Bounds at every coupling for a quadratic-plus-sextic potential on the line

A particle on the line has H = −d²/dx² + V with V = 2x² + gx⁶ (ħ²/2m = 1). E₀ is its lowest energy among odd states. Enclose E₀ for every g > 0 between two values of a single function.

Bounds are rounded outwards (lower ones down, upper ones up). Percentage gaps come from the rounded numbers as printed.

Writing ψ = xf(|x|) makes f a radial function in 3 dimensions, with ∇²f = f″ + 2f′/x and weight x². Below, x stands for |x|.

With s = √⟨x²⟩, the uncertainty principle puts the kinetic energy at or above 9/(4s²), and ⟨x⁶⟩ ≥ s⁶. So E₀ ≥ ε(g), the minimum of Φ(s) = gs⁶ + 2s² + 9/(4s²). Setting Φ′ = 0 gives
  g = 3/(4s⁸) − 2/(3s⁴) and ε = 4s²/3 + 3/s²
which is the global minimum, as Φ(t) − ε = (t² − s²)²[9/(4s⁴) + g(t⁴ + 2s²t²)]/t².

The state f = e^(−ax²/2) with a = 3/(2s²) saturates the first inequality, but has ⟨x⁶⟩ = 105/(8a³) = 35s⁶/9. So ε(g) ≤ E₀ ≤ ε(35g/9), and as g → ∞ the ratio of the bounds tends to (35/9)^(1/4) ≈ 1.40. At g = 1/10, 1 and 10, Φ is least near s = 0.9951, 0.8781 and 0.7018, and at 35/9 times those couplings near 0.9382, 0.7755 and 0.6011.

At three couplings, the last bounds on E₀ and their gap as a share of the kinetic energy are
g | lower | upper | numerical (uncertified) | kinetic energy (uncertified) | gap
1/10 | 4.349 | 4.582 | 4.564 | 2.53 | 9.2%
1 | 4.91 | 5.79 | 5.69 | 3.63 | 24%
10 | 6.74 | 8.79 | 8.51 | 5.99 | 34%